Onsager's lower bound for Rh⁹⁺

Rh⁹⁺ (krypton-like rhodium) has 36 electrons and a fixed nucleus, with H = Σᵢ(−½∇ᵢ² − 45/rᵢ) + W (continuum, nonrelativistic, atomic units), where W sums 1/rᵢⱼ over 630 pairs. Bound its lowest energy E by replacing W with a one-electron potential.

Bounds are rounded outwards (lower ones down, upper ones up). Gaps and percentages come from the printed numbers.

The Hartree–Fock determinant [Ar] 3d¹⁰ 4s² 4p⁶ ¹S gives E ≤ −4664. Its repulsion, 1558, is a spherical Hartree energy of 1687 less X = 129 for exchange and self-interaction. Dropping W leaves hydrogenic shells with 2, 8, 18 and 8 electrons, so E ≥ −45²(2/2 + 8/8 + 18/18 + 8/32) ≥ −6582.

Smear each electron into a unit cloud ∝ exp(−|x − xᵢ|²/s²). By Newton's theorem two clouds repel by at most 1/rᵢⱼ, and the 36 clouds minus any screening charge σ have positive Coulomb energy, a square that we drop. If σ is a sum of Gaussians with charges q and radii a,

W ≥ Σᵢu(rᵢ) − D,  u(r) = Σq erf(r/√(a² + s²))/r − 1/(√(2π)s),  D = ΣΣqq′/√(π(a² + a′²)).

The electrons are now independent, so E is at least the sum of the 36 lowest levels of −½∇² − 45/r + u, less D. One Gaussian, with q = 30.2, a = 0.25 and s = 0.085, makes u = 30.2 erf(r/√0.069725)/r − 1/(0.085√(2π)) and D = 30.2²/(0.25√(2π)) ≤ 1455.41. Sturm counts bound the levels from below, per electron: 1s² −889.05, 2s² −140.38, 2p⁶ −137.29, 3s² −33.00, 3p⁶ −29.84, 3d¹⁰ −22.50, 4s² −16.75, 4p⁶ −15.68, so E ≥ −3480.22 − 1455.41 ≥ −4936.

Mean radii run from 0.034 to 0.99, so let each electron take, at each r, the allowed s that makes u largest. Each row refits the parameters (the first four rows start from the later ones), and its gap is measured from −4664.

Gaussians in σ | total charge | allowed widths | E ≥ | gap | gap/X | seconds
1 | 30.2 | 0.085 | −4936 | 272 | 2.11 | 0.7
4 | 35.9 | 0.073 | −4882 | 218 | 1.69 | 0.6
4 | 36 | 0.044, 0.13 | −4819 | 155 | 1.20 | 0.7
4 | 36.18 | 0.04, 0.095, 0.23 | −4804 | 140 | 1.09 | 0.8
1 | 29.4 | all | −4879 | 215 | 1.67 | 0.5
2 | 33.5 | all | −4794 | 130 | 1.01 | 0.7
3 | 35.4 | all | −4786 | 122 | 0.946 | 2
4 | 35.9 | all | −4785 | 121 | 0.938 | 2

Of the first row's gap, more Gaussians alone remove 20%, free widths alone 21%, and both 56%.

With the single width 0.073, (q, a) = (1.1, 0.076), (6.4, 0.11), (17.4, 0.29), (11, 0.78) gives D ≤ 1547.68 and, per electron, the lower bounds 1s² −872.31, 2s² −134.33, 2p⁶ −128.91, 3s² −31.60, 3p⁶ −28.47, 3d¹⁰ −21.49, 4s² −13.11, 4p⁶ −12.07, so E ≥ −3334.30 − 1547.68 ≥ −4882.

The last row's (q, a) = (1.8, 0.034), (6.2, 0.1), (16.9, 0.29), (11, 0.78) gives D ≤ 1646.92 (the unrounded sum of self-energies near 38.0, 153, 393, 61.9 and cross terms near 119, 118, 28.6, 385, 97.9, 252). At a few radii, with one term for each Gaussian and the smeared electron's self-energy last, adding the terms as rounded:

r | best s | u(r) | screened charge 45 − ru
0.02 | 0.024 | 45 + 67 + 65 + 16 − 17 = 176 | 41.5
0.05 | 0.032 | 31.3 + 61.9 + 64.7 + 15.9 − 12.5 = 161.3 | 36.9
0.1 | 0.048 | 17.7 + 49.5 + 62.5 + 15.8 − 8.3 = 137.2 | 31.3
0.2 | 0.080 | 9.0 + 30.2 + 55.2 + 15.5 − 5.0 = 104.9 | 24.0
0.5 | 0.18 | 3.60 + 12.39 + 32.51 + 13.70 − 2.22 = 59.98 | 15.0
1 | 0.38 | 1.80 + 6.20 + 16.85 + 9.87 − 1.05 = 33.67 | 11.3
2 | 0.85 | 0.90 + 3.10 + 8.44 + 5.42 − 0.47 = 17.39 | 10.2

Its lowest levels, beside those of the bare nucleus:

subshell | electrons | −45²/2n² | level ≥ | running sum
1s | 2 | −1013 | −842.56 | −1685.12
2s | 2 | −253 | −127.97 | −1941.06
2p | 6 | −253 | −120.08 | −2661.54
3s | 2 | −113 | −29.05 | −2719.64
3p | 6 | −113 | −25.77 | −2874.26
3d | 10 | −113 | −19.56 | −3069.86
4s | 2 | −63.3 | −9.29 | −3088.44
4p | 6 | −63.3 | −8.16 | −3137.40

So E ≥ −3137.40 − 1646.92 ≥ −4785, and the gap of 121 is 2.6% of the upper bound's size and 7.8% of the repulsion. Deleting each Gaussian in turn, without refitting, costs 39, 200, 477 and 66.

Evaluating each step in the determinant splits the gap (uncertified):

source | first row | last row
smearing | 127.9 | 52.7
square: clouds about their mean | 88.5 | 65.8
square: that mean minus σ | 44.8 | 0.5
the rest: orbital relaxation, mesh and rounding | 10.8 | 2.0

The hole energy, u minus the potential of σ, stands in for exchange. Per electron:

orbital | ⟨r⟩ | s there | exchange | hole energy | ratio
1s | 0.034 | 0.027 | −15.5 | −23.3 | 1.5
2s | 0.15 | 0.064 | −5.94 | −10.4 | 1.8
2p | 0.13 | 0.058 | −5.84 | −11.6 | 2.0
3s | 0.40 | 0.14 | −2.74 | −4.89 | 1.8
3p | 0.39 | 0.14 | −2.59 | −5.04 | 1.9
3d | 0.37 | 0.13 | −2.30 | −5.12 | 2.2
4s | 0.95 | 0.36 | −0.988 | −2.00 | 2.0
4p | 0.99 | 0.37 | −0.821 | −1.92 | 2.3

Summed over the determinant's electrons, hole energies overshoot exchange by 16, 43, 47 and 8.6 in shells n = 1, 2, 3 and 4. The gap is 16 times the 4p orbital's binding energy, 7.62, far too coarse for ionization energies.